Bounds on the magnetization of the extended Hubbard model of polyphenanthrene

An infinite chain of C4H2 units is modelled by one π orbital on each of the sites A, B, C, D (carbon). Each cell's bonds, with the far end's cell offset in brackets, are of four types:
  α: C–D, with t = 2.6
  β: A–B, with t = 2.4
  γ: A–C, D–B(1), with t = 2.2
  δ: B–A(1), with t = 2.2
Coordination numbers are 3 for A and B, and 2 for C and D.

  H = Σ_bonds [−t T_ij + V q_i q_j] + Σ_sites (U/2) q_i²,

with T_ij = Σ_σ (c†_iσ c_jσ + h.c.) and q_i = n_i − 1. Here V = 1 and U = 5. Energies are in eV. There are n = 3/4 electrons per site, or 3 per cell (the neutral chain has 4 per cell, so it is doped). Let m be twice the total Sᶻ per site, and e(m) the lowest energy per site at that m. How large can m be in a ground state, with and without a field term −b m?

Bounds are rounded outwards (lower ones down, upper ones up), the lines' intercepts down and trial values Φ up; a tiny safety margin can shift even round values. Percentages come from the printed numbers, and the percentage of saturation is rounded up.

Lower bounds come from Anderson's argument. In a symmetry-averaged state equivalent terms have equal means, so one cell of H − μ Σ q_i − 2bSᶻ has the same mean as any cluster operator h with the same total coefficient for each type of term. That mean is at least the lowest level of h over all particle numbers, or the sum of these if several clusters share h. The equivalent sites are A ~ B and C ~ D. The coefficients are optimized on the sites B0 A1 B1 C1 (I) and A0 C0 D0 B1 (II), and then on A0 B0 C0 D0 A1 B1 C1, there with T_ij and S_i·S_j allowed on further pairs (S_i the spin at i), in 6 s a point. Sites are named by position, so B1 is site B of cell 1. Upper bounds are from matrix-product states of bond dimension up to 56. The gap between the two is given relative to the energy 2.511 that the lowest trial state gains over uncorrelated sites, filled at random so as to minimize just the on-site terms. These have energy 0.703.

At m = 1/12, with sites numbered from 1 as listed, the coefficients on four sites, at μ = −3.24 and b = 0.29, round to
  h on I = −2.4 T_23 − 2.29 T_24 − 2.2 T_12 + 0.43 q_1² + 3.94 q_2² + 0.63 q_3² + 0.62 q_4² + q_2 q_3 + 1.21 q_2 q_4 + q_1 q_2 + 0.52 q_1 + 4.62 q_2 + 0.61 q_3 + 0.67 q_4 − 0.02 Sᶻ_1 − 1.2 Sᶻ_2 − 0.04 Sᶻ_3 − 0.02 Sᶻ_4.
  h on II = −2.6 T_23 − 2.11(T_12 + T_34)/2 + 4.38(q_2² + q_3²)/2 + q_2 q_3 + 0.79(q_1 q_2 + q_3 q_4)/2 + 0.73(q_1 + q_4)/2 + 5.81(q_2 + q_3)/2 + 0.1(Sᶻ_1 + Sᶻ_4)/2 − 1.14(Sᶻ_2 + Sᶻ_3)/2.
With 0, 1, 2, … electrons the lowest levels are about 2.41, −3.79, −6.912, −6.916, −6.921, −6.34, −5.66, 1.50, 15.25 on I; −0.37, −4.22, −5.740, −5.743, −5.739, −4.84, −3.40, 3.21, 12.71 on II. The proved minima give e ≥ [−6.9209 − 5.7426 + 3.24 + 0.29 × 1/3]/4 ≥ −2.332. A separate certificate, not shown, has less rounded coefficients, and its own minima over all particle numbers give −2.330.

At m = 7/12, the coefficients on four sites, at μ = −3.27 and b = 3.01, round to
  h on I = −2.4 T_23 − 2.3 T_24 − 2.2 T_12 + 0.4 q_1² + 4.24 q_2² + 0.55 q_3² + 0.69 q_4² + q_2 q_3 + 1.14 q_2 q_4 + q_1 q_2 + 1.2 q_1 + 3.44 q_2 + 1.31 q_3 + 2.01 q_4 − 1.86 Sᶻ_1 − 6.17 Sᶻ_2 − 1.98 Sᶻ_3 − 2.8 Sᶻ_4.
  h on II = −2.6 T_23 − 2.1(T_12 + T_34)/2 − 0.19(q_1² + q_4²)/2 + 4.31(q_2² + q_3²)/2 + q_2 q_3 + 0.86(q_1 q_2 + q_3 q_4)/2 + 0.59(q_1 + q_4)/2 + 4.53(q_2 + q_3)/2 − 2.03(Sᶻ_1 + Sᶻ_4)/2 − 9.24(Sᶻ_2 + Sᶻ_3)/2.
The levels are about 1.06, −7.99, −8.786, −8.791, −8.789, −6.47, −3.21, 1.64, 16.98 on I; 0.86, −5.56, −6.861, −6.862, −6.860, −6.42, −4.64, 0.23, 11.10 on II. The proved minima give e ≥ [−8.7910 − 6.8622 + 3.27 + 3.01 × 7/3]/4 ≥ −1.340.

The table's other lower bounds, including all those on 7 sites, come from separate certificates that are not shown. Unless stated otherwise, what follows uses the better lower bound in each row. Full polarization is m = 3/4. Each certificate holds at every m, as a line of slope b below e(m).
m | lower bound, 4 sites | lower bound, 7 sites | upper bound | gap | the better bound's line
0 | −2.342 | −2.145 | −1.808 | 13% | −2.145
1/12 | −2.330 | −2.133 | −1.786 | 14% | −2.17 + 0.442m
1/4 | −2.229 | −1.987 | −1.740 | 9.8% | −2.352 + 1.457m
5/12 | −1.826 | −1.673 | −1.413 | 10% | −2.566 + 2.142m
1/2 | −1.587 | −1.470 | −1.234 | 9.4% | −3.042 + 3.143m
7/12 | −1.340 | −1.189 | −1.015 | 6.9% | −3.254 + 3.54m
3/4 | −0.826 | −0.593 | −0.498 | 3.8% | –
At full polarization any large enough b will do, so no line is listed.

Without a field, no line may lie above a trial energy at the ground state's m. Here the state with m = 0 reaches −1.808, so m ≤ (−1.808 + 2.566)/2.142 ≤ 0.36. That is 48% of saturation at most. By convexity and spin reversal e(0) is the minimum, so full polarization costs at least −0.593 + 1.808 = 1.215 and at most −0.498 + 2.145 = 1.647 eV per site. To beat the state with m = 1/2, saturation needs b ≥ (−0.593 + 1.234)/0.25 ≥ 2.564.

In a field, m minimizes e − bm. A line a + sm and a trial value Φ of e − bm then require a + (s − b)m ≤ Φ.
  At b = 0.7 the state with m = 1/4 reaches −1.915, so m ≤ (−1.915 + 2.566)/(2.142 − 0.7) ≤ 0.46.
  At b = 1.4 the state with m = 1/4 reaches −2.090, so m ≤ (−2.090 + 3.254)/(3.54 − 1.4) ≤ 0.55.
  At b = 2.1 the state with m = 5/12 reaches −2.288, so m ≥ (−2.288 + 2.170)/(0.442 − 2.1) ≥ 0.07 and m ≤ (−2.288 + 3.254)/(3.54 − 2.1) ≤ 0.68.
  At b = 2.8 the state with m = 7/12 reaches −2.648, so m ≥ (−2.648 + 2.352)/(1.457 − 2.8) ≥ 0.22.

Convexity also brackets the field that holds a given m between chords (lower limits under 0.01 are left out):
  m = 1/12: b ≤ (−1.234 + 2.133)/(5/12) ≤ 2.16
  m = 1/4: b ≤ (−1.015 + 1.987)/(1/3) ≤ 2.92
  m = 5/12: b ≥ (−1.673 + 1.740)/(1/6) ≥ 0.40 and b ≤ (−0.498 + 1.673)/(1/3) ≤ 3.53
  m = 1/2: b ≥ (−1.470 + 1.740)/0.25 ≥ 1.08 and b ≤ (−0.498 + 1.470)/0.25 ≤ 3.89
  m = 7/12: b ≥ (−1.189 + 1.740)/(1/3) ≥ 1.65 and b ≤ (−0.498 + 1.189)/(1/6) ≤ 4.15